Ising model on the square-kagome lattice, with J₁, J₂, J₄, J₅, J₆ and J₇

The infinite square-kagome lattice has sites (−1,−1), (1,−1), (−1,1), (1,1) of type A and (3,0), (0,3) of type B, repeated with periods (6,0) and (0,6), with metric R² = x² + y². Each site has a spin σ = ±1, and H = Σ J σᵢσⱼ, counting each pair once, with couplings labelled by symmetry class.

class | R² | example | pairs per site
1 | 4 | (−1,1) to (1,1), A–A | 2/3
2 | 5 | (1,1) to (3,0), A–B | 4/3
4 | 16 | (1,1) to (5,1), A–A | 2/3
5 | 17 | (1,1) to (−3,0), A–B | 4/3
6 | 18 | (3,0) to (0,3), B–B | 2/3
7 | 20 | (1,−1) to (5,1), A–A | 2/3

Bound the ground-state energy per site, E₀, for (J₁, J₂, J₄, J₅, J₆, J₇) = (5, 3, 4, 5, 1, 3), (20, 19, 5, 6, 1, 4), (−20, −8, 5, −1, 3, 5), (4, −2, 1, 1, −1, −1) and (6, 4, −1, 1, −1, 1).

With spatial averages C = ⟨σᵢσⱼ⟩, the energy per site is E = (2/3)J₁C₁ + (4/3)J₂C₂ + (2/3)J₄C₄ + (4/3)J₅C₅ + (2/3)J₆C₆ + (2/3)J₇C₇. An inequality that holds in every state of a small cluster can be averaged over all the cluster's symmetry images. That makes it a linear constraint on these moments in any configuration, periodic or not. Below, a, b, c, … are the values on a cluster's sites, in order, and brackets give the classes of their pairs. Each step adds a constraint that the last optimum violates, and minimizes E again. The steps were picked from a wider search, with the final certificate known.

For (5, 3, 4, 5, 1, 3), E = (10/3)C₁ + 4C₂ + (8/3)C₄ + (20/3)C₅ + (2/3)C₆ + 2C₇. Term by term, E ≥ −58/3 at the moments (C₁, C₂, C₄, C₅, C₆, C₇) = (−1, −1, −1, −1, −1, −1).
On the triangle a (1,−1), b (−3,0), c (1,1) [ac in class 1; ab, bc in 5], ⟨(a+b+c)²⟩ = 3 + 2C₁ + 4C₅ ≥ 1, as the sum is odd, so L₁ = 1 + C₁ + 2C₅ ≥ 0. It was −2 at the last optimum; now linear programming gives E ≥ −38/3 at (−1, −1, −1, 0, −1, −1).
On the triangle a (3,0), b (1,1), c (5,1) [ab, ac in 2; bc in 4], (a+b+c)² ≥ 1 gives L₂ = 1 + 2C₂ + C₄ ≥ 0. It was −2; now E ≥ −26/3 at (−1, 0, −1, 0, −1, −1).
On (1,−1), (1,1), (5,1) [ab in 1; bc in 4; ac in 7], (a+b+c)² ≥ 1 gives L₃ = 1 + C₁ + C₄ + C₇ ≥ 0. It was −2, but (1, 0, −1, −1, −1, −1) still reaches −26/3.
On (0,−3), (−3,0), (1,1) [ac, bc in 5; ab in 6], (a+b+c)² ≥ 1 gives L₄ = 1 + 2C₅ + C₆ ≥ 0. It was −2; now E ≥ −22/3 at (−1, −1, 1, 0, −1, −1).
On (1,−1), (3,0), (5,1) [ab, bc in 2; ac in 7], (a+b+c)² ≥ 1 gives L₅ = 1 + 2C₂ + C₇ ≥ 0. It was −2, but (1, 0, −1, −1, 1, −1) still reaches −22/3.
On (3,0), (−1,1), (1,1) [bc in 1; ac in 2; ab in 5], (a+b−c)² ≥ 1 gives L₆ = 1 − C₁ − C₂ + C₅ ≥ 0. It was −1; now E ≥ −146/21 at (3/7, −1/7, −5/7, −5/7, 3/7, −5/7).
On a (1,−1), b (5,−1), c (3,0), d (1,1), e (5,1) [ad, be in 1; ac, bc, cd, ce in 2; ab, de in 4; ae, bd in 7], ⟨(a+b+c+d+e)²⟩ = 5 + 4C₁ + 8C₂ + 4C₄ + 4C₇ ≥ 1, so L₇ = 1 + C₁ + 2C₂ + C₄ + C₇ ≥ 0. It was −2/7; now E ≥ −58/9 at (1/3, 0, −1, −2/3, 1/3, −1/3).
The certificate is E + 58/9 = (20/9)L₁ + (4/9)L₂ + (2/3)L₄ + (8/9)L₆ + 2L₇ + (2/9)(1 + C₄), in which no term is negative. From above, a search of periodic cells suggests σ = −1 only where x − y ≡ 0, 1, 2, 7, 8 mod 9 (18-site cell). Per cell 4 of 12, 12 of 24, 12 of 12, 20 of 24, 4 of 12 and 8 of 12 pairs are antiparallel, which matches the optimum, so E₀ = −58/9.
Relative to the ordering energy (a uniformly random configuration’s energy minus this one’s), 58/9, the gap went 200%, 97%, 34%, 34%, 14%, 14%, 7.9%, 0, and dropping one constraint reopens it to 55% (L₁), 14% (L₂), 14% (L₄), 14% (L₆) or 7.9% (L₇). For general couplings the multipliers are (2J₁ + 4J₅ − 4J₆ − 2J₇)/9 on L₁, (6J₂ + 2J₅ − 2J₁ − 2J₆ − 4J₇)/9 on L₂, 2J₆/3 on L₄, (4J₅ + 4J₇ − 4J₁ − 4J₆)/9 on L₆, 2J₇/3 on L₇ and (2J₁ − 6J₂ + 6J₄ − 2J₅ + 2J₆ − 2J₇)/9 on (1 + C₄). Varying J₂ alone, the proof holds for 7/3 ≤ J₂ ≤ 10/3.

For (20, 19, 5, 6, 1, 4), E = (40/3)C₁ + (76/3)C₂ + (10/3)C₄ + 8C₅ + (2/3)C₆ + (8/3)C₇. With L₁ to L₇, E ≥ −100/3 at (−1, −1, 1, 0, −1, 1).
On (1,−1), (3,0), (1,1) [ac in 1; ab, bc in 2], (a+b+c)² ≥ 1 gives L₈ = 1 + C₁ + 2C₂ ≥ 0. It was −2; now E ≥ −50/3 at (0, −1/2, 0, −1/2, 0, 0).
The certificate is E + 50/3 = (10/3)L₁ + (5/3)L₂ + (2/3)L₄ + L₅ + (5/3)L₇ + (25/3)L₈. Take σ = −1 only at (6,−3), (−1,−1), (1,−1), (5,−1), (−1,1), (1,1), (7,1), (6,3), (−1,5), (−3,6), (3,6), (1,7), with periods (12,0), (0,12) (24-site cell). Per cell 8 of 16, 24 of 32, 8 of 16, 24 of 32, 8 of 16 and 8 of 16 pairs are antiparallel, which matches the optimum, so E₀ = −50/3.
Relative to the ordering energy, 50/3, the gap went 100%, 0, and dropping one constraint reopens it to 28% (L₁), 20% (L₂), 4.0% (L₄), 12% (L₅), 6.7% (L₇) or 100% (L₈). As C₁ = −(1/2)L₂ − (1/2)L₅ + (1/2)L₇ + (1/2)L₈, any configuration within ε of E₀ has −(1/2)ε ≤ C₁ ≤ (3/10)ε.

For (−20, −8, 5, −1, 3, 5), E = −(40/3)C₁ − (32/3)C₂ + (10/3)C₄ − (4/3)C₅ + 2C₆ + (10/3)C₇. With L₁ to L₈, E ≥ −34 at (1, 1, −1, 1, −1, −1).
On the sites of L₂, (b+c−a)² ≥ 1 gives L₉ = 1 − 2C₂ + C₄ ≥ 0. It was −2; now E ≥ −82/3 at (1, 1, 1, 1, −1, −1).
On the sites of L₃, (a−b+c)² ≥ 1 gives L₁₀ = 1 − C₁ − C₄ + C₇ ≥ 0. It was −2; now E ≥ −70/3 at (1, 0, −1, 1, −1, −1).
On the sites of L₆, (a−b+c)² ≥ 1 gives L₁₁ = 1 − C₁ + C₂ − C₅ ≥ 0. It was −1; now E ≥ −22 at (1, 0, −1, 0, −1, −1).
The certificate is E + 22 = 6L₉ + (8/3)L₁₀ + (4/3)L₁₁ + (28/3)(1 − C₁) + 2(1 + C₆) + (2/3)(1 + C₇). Take σ = −1 only at (0,−3), (−1,−1), (1,−1), (−1,1), (1,1), (0,3), with periods (6,6), (6,−6) (12-site cell). Per cell 0 of 8, 8 of 16, 8 of 8, 8 of 16, 8 of 8 and 8 of 8 pairs are antiparallel, which matches the optimum, so E₀ = −22.
Relative to the ordering energy, 22, the gap went 55%, 24%, 6.1%, 0, and dropping one constraint reopens it to 55% (L₉), 24% (L₁₀) or 6.1% (L₁₁). The simpler choice of σ = +1 everywhere has moments (1, 1, 1, 1, 1, 1), so the certificate's nonzero terms are 1 + C₆ = 2 and 1 + C₇ = 2, and it lies 2·2 + (2/3)·2 = 16/3 above the lower bound.

For (4, −2, 1, 1, −1, −1), E = (8/3)C₁ − (8/3)C₂ + (2/3)C₄ + (4/3)C₅ − (2/3)C₆ − (2/3)C₇. With L₁ to L₁₁, E ≥ −6 at (−1, 1, 1, 0, 1, 1).
On the sites of L₃, (a+b−c)² ≥ 1 gives L₁₂ = 1 + C₁ − C₄ − C₇ ≥ 0. It was −2; now E ≥ −14/3 at (−1, 1, 1, 0, 1, −1).
The certificate is E + 14/3 = (2/3)L₁ + (4/3)L₉ + (2/3)L₁₂ + (4/3)(1 + C₁) + (2/3)(1 − C₆). Take σ = −1 only where x − y ≡ 1, 2 mod 3 (6-site cell). Per cell 4 of 4, 4 of 8, 4 of 4, 4 of 8, 0 of 4 and 0 of 4 pairs are antiparallel, and the moments are (−1, 0, −1, 0, 1, 1), so E₀ = −14/3.
Relative to the ordering energy, 14/3, the gap went 29%, 0, and dropping one constraint reopens it to 29% (L₁), 57% (L₉) or 29% (L₁₂).

For (6, 4, −1, 1, −1, 1), E = 4C₁ + (16/3)C₂ − (2/3)C₄ + (4/3)C₅ − (2/3)C₆ + (2/3)C₇. With L₁ to L₁₂, E ≥ −6 at (−1, 0, 1, 0, 1, −1).
The certificate is E + 6 = (2/3)L₁ + (2/3)L₅ + 2L₈ + (4/3)(1 + C₁) + (2/3)(1 − C₄) + (2/3)(1 − C₆). Take σ = −1 only where x + y ≡ 0 mod 4 (12-site cell). Per cell 8 of 8, 8 of 16, 0 of 8, 8 of 16, 0 of 8 and 8 of 8 pairs are antiparallel, which matches the optimum, so E₀ = −6.
Relative to the ordering energy, 6, dropping one constraint reopens the gap to 22% (L₁). Dropping just L₅ or L₈ costs nothing. For general couplings the multipliers are 2J₅/3 on L₁, 2J₇/3 on L₅, (2J₂ − 2J₇)/3 on L₈, (2J₁ − 2J₂ − 2J₅ + 2J₇)/3 on (1 + C₁), −2J₄/3 on (1 − C₄) and −2J₆/3 on (1 − C₆). Varying J₇ alone, the proof holds for 0 ≤ J₇ ≤ 4.

The searches whose results were kept took 0.01 s, with candidate clusters and inequalities already listed.